A ladder of bounds on the lowest ¹A₁′, ³E′ and ¹E′ levels of C₃¹⁶⁺ (equilateral triangle, R = 0.3 bohr)

Two electrons move in the continuum around fixed nuclei: C(1), C(2) and C(3) form an equilateral triangle of side R, where R = 0.3. In atomic units Ĥ = h₁ + h₂ + 1/r₁₂, with h = −∇²/2 − 6/r_C(1) − 6/r_C(2) − 6/r_C(3). Energies omit the nuclear repulsion, 3·36/0.3 = 360. The point group is D3h, with C(1) at (0.17, 0, 0), C(2) at (−0.09, 0.15, 0) and C(3) at (−0.09, −0.15, 0). In each of the sectors ¹A₁′ (totally symmetric), ³E′ (transforming like x) and ¹E′, the levels are E₀ ≤ E₁ ≤ …, with each multiplet counted once. Enclose E₀.

Bounds are rounded outwards (lower ones and ρ down, upper ones up). Percentage gaps come from the printed numbers.

The simplest bound unites the centres. With the hydrogen-like g_A = −∇²/2 − 18/r_A, h = (1/3)g_C(1) + (1/3)g_C(2) + (1/3)g_C(3), so dropping the repulsion and filling each g's shells gives at least −324 for singlets (1s²) and −202.5 for triplets (1s 2s). The states of h below −12.1 are counted by the eigenvalues above 1 of its Birman–Schwinger kernel. Expanding that in 1518 Sturmians, with a bound on the rest, shows that eigenvalue number 15 is at most 0.941, so there are only 14: 4×a₁′ + 3×e′ + 2×a₂″ + e″. Gaussian orbitals |i⟩ approximate those, and 2×e′ + e″ + 2×a₁′ + a₂″ more, marked °, allow for correlation. Bounds on their residuals prove h ≥ Σ eᵢ|i⟩⟨i| − 12.1(1 − P), where P projects on all 23. These are the main ones used below, with their radius about the centre of charge and their e:

orbital | √⟨r²⟩ | e
1a₁′ | 0.226 | −65.966
1e′ | 0.321 | −40.691
2a₁′ | 0.581 | −24.763
2e′ | 0.60 | −19.346
3a₁′ | 0.65 | −17.219
3e′ | 0.77 | −17.184
4e′° | 0.52 | −8.200

¹A₁′ has 6·7/2 (a₁′⊗a₁′) + 5·6/2 (e′⊗e′) + 3·4/2 (a₂″⊗a₂″) + 2·3/2 (e″⊗e″) = 45 configurations. ³E′ has 6·5 (a₁′⊗e′) + 5·4/2 (e′⊗e′) + 3·2 (a₂″⊗e″) + 2·1/2 (e″⊗e″) = 47 configurations. ¹E′ has 6·5 (a₁′⊗e′) + 5·6/2 (e′⊗e′) + 3·2 (a₂″⊗e″) + 2·3/2 (e″⊗e″) = 54 configurations. Without repulsion a configuration has its bare energy, the sum of its e. A state with an electron outside P is only known to lie above −65.966 − 12.1 = −78.066, a ceiling on every bound from these orbitals. Bazley's projection restores part of the repulsion: by Cauchy–Schwarz, 1/r₁₂ is at least the operator that is (Q r₁₂ Q)⁻¹ on a set Q of configurations and 0 elsewhere, so that replacement lowers every level.

Alone in Q, a configuration is lifted by 1/⟨r₁₂⟩, which is less than its true ⟨1/r₁₂⟩, while the others stay at their bare energies. The lowest few are:

sector | configuration | bare | ⟨r₁₂⟩ | bare + 1/⟨r₁₂⟩ | ⟨1/r₁₂⟩
¹A₁′ | (1a₁′)² | −65.966 − 65.966 = −131.932 | 0.2919 | −128.51 | 4.43
¹A₁′ | 1a₁′ 2a₁′ | −65.966 − 24.763 = −90.729 | 0.5744 | −88.99 | 2.40
¹A₁′ | 1a₁′ 3a₁′ | −65.966 − 17.219 = −83.185 | 0.6450 | −81.63 | 1.89
¹A₁′ | (1e′)² | −40.691 − 40.691 = −81.382 | 0.3940 | −78.84 | 3.71
³E′ | 1a₁′ 1e′ | −65.966 − 40.691 = −106.657 | 0.4125 | −104.23 | 2.79
³E′ | 1a₁′ 2e′ | −65.966 − 19.346 = −85.312 | 0.5995 | −83.64 | 1.99
³E′ | 1a₁′ 3e′ | −65.966 − 17.184 = −83.150 | 0.7508 | −81.82 | 1.60
³E′ | 1a₁′ 4e′° | −65.966 − 8.200 = −74.166 | 0.4869 | −72.11 | 2.81
¹E′ | 1a₁′ 1e′ | −65.966 − 40.691 = −106.657 | 0.3081 | −103.41 | 4.35
¹E′ | 1a₁′ 2e′ | −65.966 − 19.346 = −85.312 | 0.5948 | −83.63 | 2.17
¹E′ | 1a₁′ 3e′ | −65.966 − 17.184 = −83.150 | 0.7462 | −81.81 | 1.78
¹E′ | (1e′)² | −40.691 − 40.691 = −81.382 | 0.4154 | −78.97 | 3.18

With Q made of all configurations of the lowest orbitals (12 s in all), each sector's first two levels are bounded as follows:

orbitals | size of Q in ¹A₁′ | E₀ ≥ | E₁ ≥ | size of Q in ³E′ | E₀ ≥ | E₁ ≥ | size of Q in ¹E′ | E₀ ≥ | E₁ ≥
1 | 1 | −128.507 | −90.729 | 0 | −106.657 | −85.312 | 0 | −106.657 | −85.312
3 | 2 | −128.346 | −90.729 | 1 | −104.233 | −85.312 | 2 | −103.381 | −85.312
4 | 3 | −128.325 | −90.729 | 1 | −104.233 | −85.312 | 2 | −103.381 | −85.312
5 | 5 | −128.233 | −88.897 | 2 | −104.184 | −85.312 | 3 | −103.378 | −85.312
9 | 8 | −128.222 | −88.888 | 6 | −104.161 | −83.621 | 9 | −103.293 | −83.584
14 | 20 | −128.166 | −88.785 | 17 | −104.112 | −83.614 | 21 | −103.201 | −83.582
19 | 31 | −128.133 | −88.781 | 31 | −104.070 | −83.471 | 37 | −103.051 | −83.415
23 | 45 | −127.855 | −88.520 | 47 | −103.944 | −83.448 | 54 | −102.768 | −83.391

For a normalized ψ of K symmetrized correlated Gaussians, λ = ⟨Ĥ⟩ is an upper bound and r = (Ĥ − λ)ψ is the residual. If λ < ρ ≤ E₁, then (Ĥ − E₀)(Ĥ − ρ) ≥ 0, which gives Temple's E₀ ≥ λ − ‖r‖²/(ρ − λ). Even with half its kinetic energy, h is certified to stay above −86. So with T the electrons' kinetic energy and any s > 0, Ĥ + c ≥ (T + s)/2 for c = 172 + s/2. Dividing the product by Ĥ + c discounts the residual's short wavelengths, and gives the weighted bound E₀ ≥ λ − μ(ρ + c)/(ρ − λ) for a certified μ ≥ 2⟨r|(T + s)⁻¹|r⟩. Both norms are rounded up far enough to cover the rounding of λ.

¹A₁′ has ρ = −88.52, s = 50 and c = 197:

K | λ | ‖r‖² | μ | Temple's bound | weighted bound | seconds
2 | −126.947 | 939 | 1.38 | −151.4 | −130.843 | 0.2
4 | −127.395 | 402 | 0.369 | −137.8 | −128.425 | 0.4
8 | −127.558 | 234 | 0.0596 | −133.56 | −127.724 | 0.8
16 | −127.5774 | 112 | 0.0109 | −130.45 | −127.6077 | 2.0
32 | −127.58140 | 45.2 | 0.000938 | −128.74 | −127.58401 | 5.3
64 | −127.581728 | 15.7 | 7.05×10⁻⁵ | −127.984 | −127.581924 | 16
128 | −127.5817509 | 9.00 | 8.83×10⁻⁶ | −127.813 | −127.5817755 | 56

In the last row ρ − λ = 39.0617509, so the weighted bound subtracts 8.83×10⁻⁶·108.48/39.0617509 ≤ 0.0000246.

³E′ has ρ = −83.45, s = 50 and c = 197:

K | λ | ‖r‖² | μ | Temple's bound | weighted bound | seconds
2 | −102.562 | 1090 | 2.39 | −159.6 | −116.762 | 0.1
4 | −103.453 | 707 | 0.817 | −138.8 | −108.091 | 0.3
8 | −103.795 | 385 | 0.192 | −122.8 | −104.867 | 0.7
16 | −103.870 | 211 | 0.0368 | −114.3 | −104.075 | 1.7
32 | −103.8838 | 90.5 | 0.00595 | −108.32 | −103.9169 | 4.7
64 | −103.88601 | 33.2 | 0.000651 | −105.52 | −103.88963 | 15
128 | −103.886237 | 13.9 | 9.98×10⁻⁵ | −104.567 | −103.886792 | 55

In the last row ρ − λ = 20.436237, so the weighted bound subtracts 9.98×10⁻⁵·113.55/20.436237 ≤ 0.000555.

¹E′ has ρ = −83.4, s = 50 and c = 197:

K | λ | ‖r‖² | μ | Temple's bound | weighted bound | seconds
2 | −100.698 | 1090 | 2.97 | −163.8 | −120.203 | 0.1
4 | −101.921 | 720 | 0.964 | −140.8 | −107.834 | 0.3
8 | −102.283 | 482 | 0.326 | −127.9 | −104.245 | 0.6
16 | −102.409 | 211 | 0.0499 | −113.6 | −102.708 | 1.6
32 | −102.4278 | 117 | 0.00917 | −108.58 | −102.4826 | 3.9
64 | −102.43127 | 39.5 | 0.00106 | −104.51 | −102.43760 | 15
128 | −102.431640 | 15.1 | 0.000130 | −103.226 | −102.432416 | 48

In the last row ρ − λ = 19.031640, so the weighted bound subtracts 0.000130·113.6/19.031640 ≤ 0.000776.

Here are the lower bounds together. In brackets is each one's gap to the best upper bound, relative to the ionization energy (the ion's ground energy, from a separate trial function, less this level's upper bound: −65.962 + 127.581 = 61.619 for ¹A₁′, −65.962 + 103.886 = 37.924 for ³E′, −65.962 + 102.431 = 36.469 for ¹E′).

method | ¹A₁′ | ³E′ | ¹E′
united centres | −324 (319%) | −202.5 (260%) | −324 (608%)
bare | −131.932 (7.1%) | −106.657 (7.3%) | −106.657 (12%)
Bazley, one configuration | −128.507 (1.5%) | −104.233 (0.91%) | −103.412 (2.7%)
Bazley, 23 orbitals | −127.855 (0.44%) | −103.944 (0.15%) | −102.768 (0.92%)
Temple | −127.813 (0.38%) | −104.567 (1.8%) | −103.226 (2.2%)
weighted | −127.5817755 (0.000040%) | −103.886792 (0.0015%) | −102.432416 (0.0021%)
E₀ ∈ | [−127.5817755, −127.5817509] | [−103.886792, −103.886237] | [−102.432416, −102.431640]

³E′ − ¹A₁′ is in [23.6949589, 23.6955385], and the first row whose bound on ³E′ proves that order is "bare". ¹E′ − ¹A₁′ is in [25.1493349, 25.1501355], and the first row whose bound on ¹E′ proves that order is "bare". Adding 360 for the centres puts ¹A₁′ above 232.418, at least 268.418 above separated ground-state C⁵⁺ + C⁵⁺ + C⁶⁺ (−18 − 18 = −36). Adding 360 for the centres puts ³E′ above 256.113, at least 292.113 above separated ground-state C⁵⁺ + C⁵⁺ + C⁶⁺. The lowest triplet is ³E′, as the same methods give ³A₂″ ≥ −94.138, ³A₁′ ≥ −88.811, ³E″ ≥ −81.625 and at least −78.818 in every other sector. The last trial functions have these means, which are not bounds (Σ runs over the electrons, and equivalent centres are averaged):

state | kinetic energy | r₁₂ | 1/r₁₂ | Σ1/r_C(1)
¹A₁′ | 50.647 | 0.302 | 4.254 | 10.138
³E′ | 60.625 | 0.420 | 2.739 | 9.292
¹E′ | 59.124 | 0.325 | 4.091 | 9.203